Stacking of close-packed layers, with J₁, J₂, J₃, J₄, J₅ and K

An infinite stack of close-packed layers has each layer in position A, B or C, unlike the one below. Let σᵢ = +1 if the step to layer i is A→B, B→C or C→A, and −1 otherwise. The energy is the sum over i of w = −J₁σᵢ₋₁σᵢ − J₂σᵢ₋₂σᵢ − J₃σᵢ₋₃σᵢ − J₄σᵢ₋₄σᵢ − J₅σᵢ₋₅σᵢ − Kσᵢ₋₅σᵢ₋₄σᵢ₋₁σᵢ. Bound the least energy per layer, E₀, over all sequences, for (J₁, J₂, J₃, J₄, J₅, K) = (−1, −1, −1, −2, −1, −2), (2, 1, −2, 1, −1, −2) and (−1, −2, −2, −2, −1, 5).

Call a layer h if its two neighbours have the same position, and c otherwise. Then σ changes sign exactly at the h layers, so the letters fix every term. A sequence is a walk v → v′ on 16 states, the last four symbols, and w(x) is the cost of appending x. For any function u, u(v′) − u(v) telescopes, so E₀ ≥ min [w + u(v′) − u(v)] over all steps. Any cycle's mean cost is an upper bound, and the best u reaches the minimum mean cycle.

For (−1, −1, −1, −2, −1, −2), no step is cheaper than appending h to cccc, so E₀ ≥ −1 − 1 − 1 − 2 − 1 − 2 = −8.

v | w(c) | w(h)
cccc | 8 | −8
ccch | −2 | 2
cchc | 0 | 0
cchh | 6 | −6
chcc | 2 | −2
chch | 4 | −4
chhc | 6 | −6
chhh | 0 | 0
hccc | 2 | −2
hcch | −4 | 4
hchc | −2 | 2
hchh | 0 | 0
hhcc | 0 | 0
hhch | −2 | 2
hhhc | 0 | 0
hhhh | −2 | 2

Write the state as abde, with c = +1 and h = −1. A linear program finds the best polynomial u of each degree.
Karp's algorithm finds the cycle (cchchhch) = 8H, which gives E₀ ≤ −5/2. Gaps are relative to the full range of the energy per layer, from the minimum to the maximum mean cycle, 21/2.
Degree 1, 4 coefficients: u = (−2b − 2d − 3e)/2 gives E₀ ≥ −5, a gap of 24%.
Degree 2, 10 coefficients: u = (ab + ad − a − 3b − 3d − 3e − ae)/2 gives E₀ ≥ −4, a gap of 14%.
Degree 3, 14 coefficients: nothing is gained, and the gap stays at 14%.
Degree 4, 15 coefficients: u = (2ab − 4a − 5b − 5d − 5e − 2ad − 5ae − bd − 9bde − 7abde)/8 gives E₀ ≥ −5/2. Then no excess Δ = w + u(v′) − u(v) + 5/2 is negative:

v | u | Δ(c) | Δ(h)
cccc | −41/8 | 21/2 | 1
ccch | 11/8 | 0 | 5/2
cchc | 7/8 | 3/2 | 0
cchh | −5/8 | 13/2 | 1
chcc | −1/8 | 7/2 | 0
chch | −13/8 | 17/2 | 0
chhc | −21/8 | 25/2 | 0
chhh | 31/8 | 0 | 1/2
hccc | −9/8 | 1/2 | 3
hcch | −5/8 | 0 | 13/2
hchc | 3/8 | 0 | 5/2
hchh | −1/8 | 0 | 13/2
hhcc | 11/8 | 0 | 1/2
hhch | 7/8 | 0 | 7/2
hhhc | 11/8 | 5/2 | 2
hhhh | 15/8 | 0 | 9/2

Δ vanishes along hhch → hchc → chcc → hcch → cchc → chch → hchh → chhc → hhch, which repeats (cchchhch), the polytype 8H with layers ABCACBCB, so E₀ = (J₂ + 2K)/2 = −5/2. No other cycle ties. A cheapest fault, …(cchchhch) cchcchchhch (cchchhch)…, pays 3/2 on cchc → chcc. Now vary J₄ alone. As E₀ is concave, certificates at the crossings and limits (not shown) prove the whole table.

a ground state | E₀ | range
(ccch) = 8H | (3 + 2J₄)/2 | J₄ ≤ −17/4
(cch) = 6H | (J₄ − 4)/3 | −17/4 ≤ J₄ ≤ −7/2
(cchchhch) = 8H | −5/2 | −7/2 ≤ J₄ ≤ 1/2
(chchh) = 10H | (−12 − J₄)/5 | 1/2 ≤ J₄ ≤ 3
(h) = 2H | −J₄ | J₄ ≥ 3

For (2, 1, −2, 1, −1, −2), no step is cheaper than appending c to hhhc, so E₀ ≥ −2 − 1 − 2 − 1 − 1 − 2 = −9.

v | w(c) | w(h)
cccc | 1 | −1
ccch | −1 | 1
cchc | −3 | 3
cchh | 3 | −3
chcc | 1 | −1
chch | −1 | 1
chhc | −3 | 3
chhh | 3 | −3
hccc | −5 | 5
hcch | −3 | 3
hchc | −5 | 5
hchh | −3 | 3
hhcc | −1 | 1
hhch | −7 | 7
hhhc | −9 | 9
hhhh | 1 | −1

Karp's algorithm finds the cycle (cccchhhh) = 24R, which gives E₀ ≤ −5/2. Gaps are relative to the full range, 8.
Degree 1, 4 coefficients: u = b + 2d + 2e gives E₀ ≥ −5, a gap of 31%.
Degree 2, 10 coefficients: u = (4a + 10b + 20d + 10e − 6ab + 5ad − 4bd + 3be)/8 gives E₀ ≥ −17/4, a gap of 22%.
Degree 3, 14 coefficients: u = (a + 2b + 2d + 2e + ae − bd − 3bde)/2 gives E₀ ≥ −3, a gap of 6.3%.
Degree 4, 15 coefficients: u = (2a + 4b + 4d + 4e + 2ae + 2de − 6bde + abde)/4 gives E₀ ≥ −5/2. Then no excess Δ = w + u(v′) − u(v) + 5/2 is negative:

v | u | Δ(c) | Δ(h)
cccc | 13/4 | 7/2 | 0
ccch | 7/4 | 5/2 | 0
cchc | 11/4 | 1/2 | 0
cchh | −7/4 | 11/2 | 0
chcc | 15/4 | 1/2 | 0
chch | −11/4 | 11/2 | 4
chhc | −7/4 | 7/2 | 4
chhh | −5/4 | 5/2 | 0
hccc | 3/4 | 0 | 17/2
hcch | 9/4 | 0 | 3/2
hchc | 5/4 | 0 | 7/2
hchh | −9/4 | 0 | 13/2
hhcc | 9/4 | 0 | 7/2
hhch | −13/4 | 0 | 21/2
hhhc | −17/4 | 0 | 25/2
hhhh | −3/4 | 0 | 3/2

Δ vanishes along hhhh → hhhc → hhcc → hccc → cccc → ccch → cchh → chhh → hhhh, which repeats (cccchhhh), the polytype 24R with layers ABCABCBCBCABCACACABCABAB, so E₀ = (2K − J₂)/2 = −5/2. No other cycle ties. A cheapest fault, …(cccchhhh) h (cccchhhh)…, pays 3/2 on hhhh → hhhh. Now vary J₂ alone.

a ground state | E₀ | range
(ch) = 4H | 1 + J₂ | J₂ ≤ −15/2
(cchch) = 15R | (3J₂ − 10)/5 | −15/2 ≤ J₂ ≤ −5/2
(cch) = 6H | (J₂ − 8)/3 | −5/2 ≤ J₂ ≤ 4/5
(cccchhhh) = 24R | (−4 − J₂)/2 | 4/5 ≤ J₂ ≤ 4
(h) = 2H | −J₂ | J₂ ≥ 4

For (−1, −2, −2, −2, −1, 5), no step is cheaper than appending c to ccch, so E₀ ≥ 1 − 2 − 2 − 2 − 1 − 5 = −11.

v | w(c) | w(h)
cccc | 3 | −3
ccch | −11 | 11
cchc | −7 | 7
cchh | −1 | 1
chcc | −3 | 3
chch | −5 | 5
chhc | −1 | 1
chhh | −7 | 7
hccc | 11 | −11
hcch | 1 | −1
hchc | 5 | −5
hchh | 7 | −7
hhcc | 9 | −9
hhch | 3 | −3
hhhc | 7 | −7
hhhh | 5 | −5

Karp's algorithm finds the cycle (ccch) = 8H, which gives E₀ ≤ −8. Gaps are relative to the full range, 14.
Degree 1, 4 coefficients: u = a − d gives E₀ ≥ −9, a gap of 7.1%.
Degree 2, 10 coefficients: u = (2a + ab + 3ae)/2 gives E₀ ≥ −8. Then no excess Δ = w + u(v′) − u(v) + 8 is negative:

v | u | Δ(c) | Δ(h)
cccc | 3 | 11 | 2
ccch | 0 | 0 | 19
cchc | 3 | 0 | 11
cchh | 0 | 9 | 8
chcc | 2 | 0 | 9
chch | −1 | 1 | 14
chhc | 2 | 3 | 8
chhh | −1 | 0 | 17
hccc | −3 | 25 | 0
hcch | 0 | 12 | 7
hchc | −3 | 18 | 5
hchh | 0 | 17 | 0
hhcc | −2 | 16 | 1
hhch | 1 | 7 | 4
hhhc | −2 | 15 | 4
hhhh | 1 | 10 | 3

Δ vanishes along ccch → cchc → chcc → hccc → ccch, which repeats (ccch), the polytype 8H with layers ABCABACB, so E₀ = (J₃ + 2J₄ + J₅ − J₁ − 2K)/2 = −8. No other cycle ties. A cheapest fault, …(ccch) cchccch (ccch)…, pays 9 on chcc → hcch and 12 on hcch → cchc, or 21 in all. Now vary J₅ alone.

a ground state | E₀ | range
(h) = 2H | J₅ − 4 | J₅ ≤ −7
(ccch) = 8H | (J₅ − 15)/2 | −7 ≤ J₅ ≤ 1
(chhh) = 8H | (−13 − J₅)/2 | 1 ≤ J₅ ≤ 9
(chhhh) = 15R | −2 − J₅ | J₅ ≥ 9